Handy–Bessis bounds for the well 0.5x⁸ + x²

A particle on the whole line has H = ½p² + V, with V = 0.5x⁸ + x² and ħ = m = 1. Bound the lowest level, E₀.

Bounds, including derived ones, are rounded outwards (lower ones down, upper ones up). Widths come from the printed numbers.

The lowest state has no node, so μₜ = ∫xᵗψ dx are the moments of a positive measure. For a test function h, (H − E)h = R with
  R = −0.5h″ + (0.5x⁸ + x² − E)h.
At E = E₀, ∫Rψ dx = 0. Taking h = xᵗ for even t gives
  0.5μₜ₊₈ + μₜ₊₂ − Eμₜ − 0.5t(t − 1)μₜ₋₂ = 0
With μ₀ = 1, in terms of E, μ₂, μ₄ and μ₆,
  μ₈ = 2E − 2μ₂
  μ₁₀ = 2 + 2Eμ₂ − 2μ₄
  μ₁₂ = 12μ₂ + 2Eμ₄ − 2μ₆
  μ₁₄ = −4E + 4μ₂ + 30μ₄ + 2Eμ₆
  μ₁₆ = −4 + 4E² − 8Eμ₂ + 4μ₄ + 56μ₆

Their Hankel matrix must be positive. For instance,
  μ₄μ₈ − μ₆² = 2Eμ₄ − 2μ₂μ₄ − μ₆² ≥ 0
  μ₆μ₁₀ − μ₈² = −4E² + 8Eμ₂ + 2μ₆ − 4μ₂² + 2Eμ₂μ₆ − 2μ₄μ₆ ≥ 0
Where that fails, some h has R > 0, which the integral above forbids at E₀. At E = 0.7,
  h = x⁴ − 5x² + 7
  h″ = 12x² − 10
  R = 0.5x¹² − 2.5x¹⁰ + 3.5x⁸ + x⁶ − 5.7x⁴ + 4.5x² + 0.1
R is positive, with minimum 0.10 at x = 0. As h > 0 too, the local energy E + R/h exceeds E, and E₀ > 0.7 (Barta).
At E = 0.91,
  h = x⁶ − 10x⁴ + 34x² − 38.5
  h″ = 30x⁴ − 120x² + 68
  R = 0.5x¹⁴ − 5x¹² + 17x¹⁰ − 18.25x⁸ − 10.91x⁶ + 28.1x⁴ − 9.44x² + 1.035
R is positive, with minimum 0.16 at x ≈ ±0.446. Here h changes sign at x ≈ ±1.63. Kept only where h < 0, so that hR < 0, the test function is a trial state of energy below E, so E₀ < 0.91.
The table has the best bounds found as more moments are used, each with an exactly checked h. Diagonalization guides the search for E. The interval's width is relative to the first excitation energy, E₁ − E₀ ≈ 2.11.

moments up to | largest parity block | E₀ | width | seconds
x⁸ | 3 | ≥ −0.1 | — | 0.01
x¹⁰ | 3 | ≥ −0.1 | — | 0.02
x¹² | 4 | ≥ 0.76 | — | 0.02
x¹⁴ | 4 | [0.76, 0.898] | 0.065 | 0.02
x¹⁶ | 5 | [0.839, 0.898] | 0.028 | 0.02
x²⁰ | 6 | [0.8646, 0.878] | 0.0064 | 0.03
x²⁴ | 7 | [0.8651, 0.86780] | 0.0013 | 0.03
x²⁸ | 8 | [0.86742, 0.86772] | 1.4×10⁻⁴ | 0.04
x³² | 9 | [0.867438, 0.867495] | 2.7×10⁻⁵ | 0.05
x⁴⁰ | 11 | [0.86747761, 0.86747853] | 4.4×10⁻⁷ | 0.08

Any positive factor may multiply both the measure and the test function, which changes the recursion. With moments up to x¹⁴, and factors scaled to the diagonalized state's size:

factor | E₀ | width
exp(−0.4x²) | [0.832, 0.93] | 0.046
exp(−x²) | [0.78, 0.899] | 0.056
exp(−3x²) | [0.69, 1.20] | 0.24
exp(−0.4x⁴) | [0.63, 0.97] | 0.16
exp(−x⁴) | ≤ 1.08 | —
exp(−2x⁴) | ≤ 1.27 | —

With the factor exp(−0.4x²),
  R = −0.5h″ + 0.8xh′ + (0.5x⁸ + 0.68x² + 0.4 − E)h
  0.5μₜ₊₈ + 0.68μₜ₊₂ + [0.4(2t + 1) − E]μₜ − 0.5t(t − 1)μₜ₋₂ = 0
At E = 0.82,
  h = x⁶ − 35x² + 83
  h′ = 6x⁵ − 70x
  h″ = 30x⁴ − 70
  R = 0.5x¹⁴ − 17.5x¹⁰ + 42.18x⁸ + 4.38x⁶ − 38.8x⁴ + 15.14x² + 0.14
R is positive, with minimum 0.14 at x = 0. Also h > 0, so E₀ > 0.82.
At E = 0.92,
  h = x⁸ − 10x⁶ + 400x² − 790
  h′ = 8x⁷ − 60x⁵ + 800x
  h″ = 56x⁶ − 300x⁴ + 800
  R = 0.5x¹⁶ − 5x¹⁴ + 200.68x¹⁰ − 395.92x⁸ − 70.8x⁶ + 422x⁴ − 105.2x² + 10.8
R is positive, with minimum 4.0 at x ≈ ±0.365. Here h changes sign at x ≈ ±1.48, so E₀ < 0.92.

moments up to | E₀ with this factor | width | seconds
x⁸ | ≥ 0.39 | — | 0.01
x¹⁰ | [0.39, 0.94] | 0.26 | 0.02
x¹² | [0.76, 0.94] | 0.085 | 0.02
x¹⁴ | [0.832, 0.93] | 0.046 | 0.02
x¹⁶ | [0.851, 0.908] | 0.027 | 0.03
x²⁰ | [0.860, 0.8716] | 0.0055 | 0.03
x²⁴ | [0.8669, 0.8683] | 6.6×10⁻⁴ | 0.04
x²⁸ | [0.86738, 0.86758] | 9.5×10⁻⁵ | 0.04
x³² | [0.867456, 0.867488] | 1.5×10⁻⁵ | 0.05
x⁴⁰ | [0.8674772, 0.86747822] | 4.8×10⁻⁷ | 0.09

Together, these bounds put E₀ in [0.86747761, 0.86747822].

Perturbation theory about the oscillator 2x², whose lowest state is exp(−x²), multiplies that state by 1 + h₁ + h₂ + …, with
  h₁ = (69x² − 210x⁴ − 112x⁶ − 48x⁸)/1536
  h₂ = (141429960x² + 94342185x⁴ + 49753620x⁶ + 22110060x⁸ + 8123808x¹⁰ + 2596160x¹² + 560640x¹⁴ + 80640x¹⁶)/165150720
Its partial sums, of the terms as rounded, compare with the best bounds on E₀ as follows.

order | energy term | sum | (sum − nearer bound)/(E₁ − E₀)
0 and 1 | 489/512 ≈ 0.9551 | 0.9551 | 0.042
2 | ≈ −0.8564 | 0.0987 | −0.36
3 | ≈ 21.7622 | 21.8609 | 9.9
4 | ≈ −1399.1947 | −1377.3338 | −650

Let E* be the lowest level for odd states. With test functions x exp(−0.4x²) h,
  R = −0.5h″ + (0.8x − x⁻¹)h′ + (0.5x⁸ + 0.68x² + 1.2 − E)h
  0.5μₜ₊₈ + 0.68μₜ₊₂ + [0.4(2t + 3) − E]μₜ − 0.5t(t + 1)μₜ₋₂ = 0
  μ₈ = −2.4 + 2E − 1.36μ₂
  μ₁₀ = 6 − 5.6μ₂ + 2Eμ₂ − 1.36μ₄
  μ₁₂ = 20μ₂ − 8.8μ₄ + 2Eμ₄ − 1.36μ₆
At E = 2.87,
  h = x⁶ + 4x⁴ − 46x² + 81
  h′ = 6x⁵ + 16x³ − 92x
  h″ = 30x⁴ + 48x² − 92
  R = 0.5x¹⁴ + 2x¹² − 23x¹⁰ + 41.18x⁸ + 5.85x⁶ − 46.16x⁴ + 18.3x² + 2.73
R is positive, with minimum 0.73 at x ≈ ±0.919. Also h > 0, so E* > 2.87.
At E = 3.07,
  h = x⁸ − 7x⁶ + 90x² − 158
  h′ = 8x⁷ − 42x⁵ + 180x
  h″ = 56x⁶ − 210x⁴ + 180
  R = 0.5x¹⁶ − 3.5x¹⁴ + 45.68x¹⁰ − 79.23x⁸ − 56.51x⁶ + 208.2x⁴ − 131.74x² + 25.46
R is positive, with minimum 0.76 at x ≈ ±0.663. Here h changes sign at x ≈ ±1.64, so E* < 3.07.
Moments up to x⁴⁰ put E* in [2.9771360, 2.9771394], and E* − E₀ in [2.10965778, 2.10966179].